H₄³⁺ as a triangle with a tail: a lower bound from the local energy, built term by term

An electron moves around these fixed nuclei, with positions (x, y, z) in bohr:
  1: charge 1 at (0.18, 0, 0)
  2: charge 1 at (−0.69, 0.5, 0)
  3: charge 1 at (−0.69, −0.5, 0)
  4: charge 1 at (1.2, 0, 0)
E is the ground-state energy. In atomic units, without the constant repulsion between the nuclei, H = −∇²/2 + V, where V is the sum over the nuclei of −(charge)/(distance from the nucleus). Write Δ for ∇².
A variational calculation with many Gaussians gives E ≈ −3.2195 (computed). The task is to prove a lower bound without a basis set.

Terms that are alike share a coefficient, and are written as sums:
  Σ is over all the nuclei
  Σ_A is over nucleus 1
  Σ_B is over nuclei 2 and 3
  Σ_C is over nucleus 4
  Σ_K is over the pairs (1, 2) and (1, 3), 1.0 apart
  Σ_L is over the pair (1, 4), 1.0 apart
  Σ_M is over the pair (2, 3), 1.0 apart
Inside a sum, a is the electron's distance from the first nucleus and b from the second. So |∇a| = 1 and Δa = 2/a, and c = ∇a·∇b is the cosine of the angle between the directions to the two nuclei. Also r² = x² + y² + z².

The local energy of φ = exp(−S) is
  W = Hφ/φ = V + ΔS/2 − |∇S|²/2.
For any state ψ, integration by parts gives ⟨ψ|H − W|ψ⟩ = ∫|∇ψ − ψ∇φ/φ|²/2 ≥ 0, so E ≥ inf W (Barta's inequality). Here S must be finite inside the region. It may have cusps, but no kink across a surface, which would add a delta function to W. W is concave in the coefficients of S, so optimizing them is a convex problem with one constraint for each configuration, and only a few constraints are active. Adding a multiple of f to S changes W at the rate Δf/2 − ∇S·∇f. It can raise the best bound by at most its coefficient times the sum of these rates, weighted by the active constraints' Lagrange multipliers. Limits are for ε → 0⁺. Where W diverges, the constraint is that its leading coefficient is not negative, and the rates are those of that coefficient. The rates use the printed coefficients. Multipliers and optimized values are only computed. The multipliers add up to 1, apart from those where W diverges, and negligible ones are left out. “Proved” means that W ≥ the bound was verified for all configurations by interval arithmetic on boxes, with 1/r as a coordinate far away, and with each pole bounded through its coefficient. Proved bounds are rounded down, and the gaps and their percentages come from the bounds and E as printed.

Start with S = α Σ_A(a) + β Σ_B(a) + γ Σ_C(a), a product of orbitals on all the nuclei. W's poles at the nuclei must not be negative, so α ≥ 1, β ≥ 1 and γ ≥ 1. But far away all the ∇a are parallel, so |∇S|² tends to at least 16, and the best bound is only −8. S needs each cusp only near its own nucleus.

Each new term comes from a scan of simple ones, with additive constants sized from the variational calculation. Every candidate in turn is added, with all the coefficients roughly optimized, and one is picked by how close its bound comes to the computed E, with a penalty for a long formula. The other candidates shown are sampled afterwards, favouring those that gain, but leaving out any that beat it or nearly tie. Pairs of the candidates shown are tried too, though some may be skipped. A pair is kept only if it looks clearly better than those tried that include the term picked and have no tiny coefficient. The search also tries dropping a term that it added earlier. These tries are reported only when they are adopted.

Round 1. About 240 candidates are tried for a term δf, including these:
  f = Σ_L(ab/(1 + a + b)), Δf = Σ_L(2a/(b(1 + a + b)) + 2b/(a(1 + a + b)) + 2c/(1 + a + b) − 2a(2 + c)/(1 + a + b)² − 2b(2 + c)/(1 + a + b)² + 4ab(1 + c)/(1 + a + b)³).
  f = z²/(0.5 + r²)², Δf = 2/(0.5 + r²)² − 28z²/(0.5 + r²)³ + 24r²z²/(0.5 + r²)⁴.
  f = Σ_L(ab/(0.2 + a + b)), Δf = Σ_L(2a/(b(0.2 + a + b)) + 2b/(a(0.2 + a + b)) + 2c/(0.2 + a + b) − 2a(2 + c)/(0.2 + a + b)² − 2b(2 + c)/(0.2 + a + b)² + 4ab(1 + c)/(0.2 + a + b)³).
  f = Σ_C(1/(0.2 + a²)), Δf = Σ_C(8a²/(0.2 + a²)³ − 6/(0.2 + a²)²).
  f = ln(1.5 Σ_A(exp(−1.2a)) + Σ_B(exp(−1.2a)) + Σ_C(exp(−1.2a))).
  f = y²/√(2 + r²), Δf = −7y²/((2 + r²)√(2 + r²)) + 3r²y²/((2 + r²)²√(2 + r²)) + 2/√(2 + r²).
With all the coefficients optimized again:
  f | best δ | bound
  Σ_L(ab/(1 + a + b)) | 2.0 | −5.62
  z²/(0.5 + r²)² | no gain (meaning under about 1% of what is left to gain)
  Σ_L(ab/(0.2 + a + b)) | 1.7 | −5.31
  Σ_C(1/(0.2 + a²)) | no gain
  ln(1.5 Σ_A(exp(−1.2a)) + Σ_B(exp(−1.2a)) + Σ_C(exp(−1.2a))) | −1.3 | −3.31
  y²/√(2 + r²) | no gain
Keep ln(1.5 Σ_A(exp(−1.2a)) + Σ_B(exp(−1.2a)) + Σ_C(exp(−1.2a))), so that S = α Σ_A(a) + β Σ_B(a) + γ Σ_C(a) + δ ln(1.5 Σ_A(exp(−1.2a)) + Σ_B(exp(−1.2a)) + Σ_C(exp(−1.2a))).
With δ = −1.27, γ = 0.13, β = 0.24 and α = 0.093, E ≥ −3.311 is proved, which leaves a gap of 0.092 to the computed E.
At the optimum, the active constraints are:
  (1) (−0.32, 0, 0.61), 0.79 from nucleus 1: multiplier 0.45
  (2) (0.33, 0, 0.36), 0.39 from nucleus 1: multiplier 0.29
  (3) (−0.81, 0.81, 0), 0.33 from nucleus 2: multiplier 0.26

Round 2. About 190 candidates are tried for a term ηf, including these:
  f = Σ_K(1/(a² + b²)), Δf = Σ_K(−12/(a² + b²)² + 8a²/(a² + b²)³ + 8b²/(a² + b²)³ + 16abc/(a² + b²)³).
  f = ln(Σ(1/(3 + a²))), for which, with m for the sum, ∇m = Σ((−2a/(3 + a²)²)∇a), Δm = Σ(8a²/(3 + a²)³ − 6/(3 + a²)²) and Δf = Δm/m − |∇m|²/m².
  f = Σ_B(ln(0.2 + a²)), Δf = Σ_B(6/(0.2 + a²) − 4a²/(0.2 + a²)²).
  f = Σ_K(ln(a + b)), Δf = Σ_K(2/(a(a + b)) + 2/(b(a + b)) − 2(1 + c)/(a + b)²).
  f = Σ_K(1/(a + b)), Δf = Σ_K(−2/(a(a + b)²) − 2/(b(a + b)²) + 4(1 + c)/(a + b)³).
With all the coefficients optimized again:
  f | rates at (1), (2), (3) | weighted sum | best η | bound
  Σ_K(1/(a² + b²)) | 3.0, 2.4, 2.9 | 2.8 | 0.0054 | −3.294
  ln(Σ(1/(3 + a²))) | −0.098, −0.28, 0.23 | −0.066 | −0.41 | −3.292
  Σ_B(ln(0.2 + a²)) | −0.62, −1.5, 0.92 | −0.47 | −0.053 | −3.293
  Σ_K(ln(a + b)) | −0.76, −0.12, −2.0 | −0.90 | −0.047 | −3.268
  Σ_K(1/(a + b)) | 1.0, 0.89, 1.5 | 1.1 | 0.040 | −3.272
Keep Σ_K(ln(a + b)), so that S = α Σ_A(a) + β Σ_B(a) + γ Σ_C(a) + δ ln(1.5 Σ_A(exp(−1.2a)) + Σ_B(exp(−1.2a)) + Σ_C(exp(−1.2a))) + η Σ_K(ln(a + b)).
With η = −0.047, δ = −1.28, γ = 0.12, β = 0.26 and α = 0.138, E ≥ −3.269 is proved, which leaves a gap of 0.050.
At the optimum, the active constraints are:
  (1) (−0.3, 0, 0.6), 0.77 from nucleus 1: multiplier 0.44
  (2) (−0.75, 0.9, 0), 0.40 from nucleus 2: multiplier 0.19
  (3) (−0.25, 0.07, 0), 0.44 from nucleus 1: multiplier 0.16
  (4) (1.58, 0, 0), 0.38 from nucleus 4: multiplier 0.14
  (5) (0.35, 0, 0.36), 0.40 from nucleus 1: multiplier 0.07

Round 3. About 180 candidates are tried for a term ζf, including these:
  f = ln(Σ(1/(2 + a))), for which, with m for the sum, ∇m = Σ((−1/(2 + a)²)∇a), Δm = Σ(2/(2 + a)³ − 2/(a(2 + a)²)) and Δf = Δm/m − |∇m|²/m².
  f = Σ_K(ln(2 + (a − b)²)), Δf = Σ_K(4(a − b)/(a(2 + (a − b)²)) − 4(a − b)/(b(2 + (a − b)²)) + 4(1 − c)/(2 + (a − b)²) + 8(a − b)²(c − 1)/(2 + (a − b)²)²).
  f = Σ_L(1/(a + b)), Δf = Σ_L(−2/(a(a + b)²) − 2/(b(a + b)²) + 4(1 + c)/(a + b)³).
  f = Σ_K((a − b)⁴), Δf = Σ_K(8(a − b)³/a − 8(a − b)³/b + 24(1 − c)(a − b)²).
  f = Σ_M(1/(0.5 + ab)), Δf = Σ_M(−2a/(b(0.5 + ab)²) − 2b/(a(0.5 + ab)²) − 2c/(0.5 + ab)² + 2a²/(0.5 + ab)³ + 2b²/(0.5 + ab)³ + 4abc/(0.5 + ab)³).
  f = Σ_A(a²/(2 + a)), Δf = Σ_A(6/(2 + a) − 6a/(2 + a)² + 2a²/(2 + a)³).
With all the coefficients optimized again:
  f | rates at (1), (2), (3), (4), (5) | weighted sum | best ζ | bound
  ln(Σ(1/(2 + a))) | 0.056, 0.22, −0.45, 0.27, −0.11 | 0.025 | 0.78 | −3.251
  Σ_K(ln(2 + (a − b)²)) | 1.5, −0.67, 2.8, −0.29, −1.3 | 0.85 | 0.041 | −3.256
  Σ_L(1/(a + b)) | 0.28, 0.27, −0.10, 1.1, −0.52 | 0.28 | 0.010 | −3.266
  Σ_K((a − b)⁴) | 0.20, −2.4, 2.1, −0.98, 0.35 | −0.14 | no gain
  Σ_M(1/(0.5 + ab)) | 0.59, 1.7, −1.4, 0.31, 0.60 | 0.44 | 0.012 | −3.263
  Σ_A(a²/(2 + a)) | 0.21, −0.58, 0.94, −0.90, 0.61 | 0.049 | 0.26 | −3.261
Keep ln(Σ(1/(2 + a))), so that S = α Σ_A(a) + β Σ_B(a) + γ Σ_C(a) + δ ln(1.5 Σ_A(exp(−1.2a)) + Σ_B(exp(−1.2a)) + Σ_C(exp(−1.2a))) + η Σ_K(ln(a + b)) + ζ ln(Σ(1/(2 + a))).
With ζ = 0.78, η = −0.037, δ = −1.393, γ = 0.142, β = 0.282 and α = 0.172, E ≥ −3.252 is proved, which leaves a gap of 0.033.

So far, S = 0.172 Σ_A(a) + 0.282 Σ_B(a) + 0.142 Σ_C(a) − 1.393 ln(1.5 Σ_A(exp(−1.2a)) + Σ_B(exp(−1.2a)) + Σ_C(exp(−1.2a))) − 0.037 Σ_K(ln(a + b)) + 0.78 ln(Σ(1/(2 + a)))
gives E ≥ −3.252. The gap is 1.0% of the binding energy, −E.

The search went further. Those steps are left out, as each gained little or was not proved, but they did lead to a better bound. The best one proved is E ≥ −3.246, which leaves a gap of 0.027, and comes from
  S = 0.164 Σ_A(a) + 0.285 Σ_B(a) + 0.146 Σ_C(a) − 1.383 ln(1.5 Σ_A(exp(−1.2a)) + Σ_B(exp(−1.2a)) + Σ_C(exp(−1.2a))) − 0.058 Σ_K(ln(a + b)) + 0.7 ln(Σ(1/(2 + a))) + 0.006 Σ_K(ln(a² + b²)) + 0.03 Σ_L(a/(a + b)).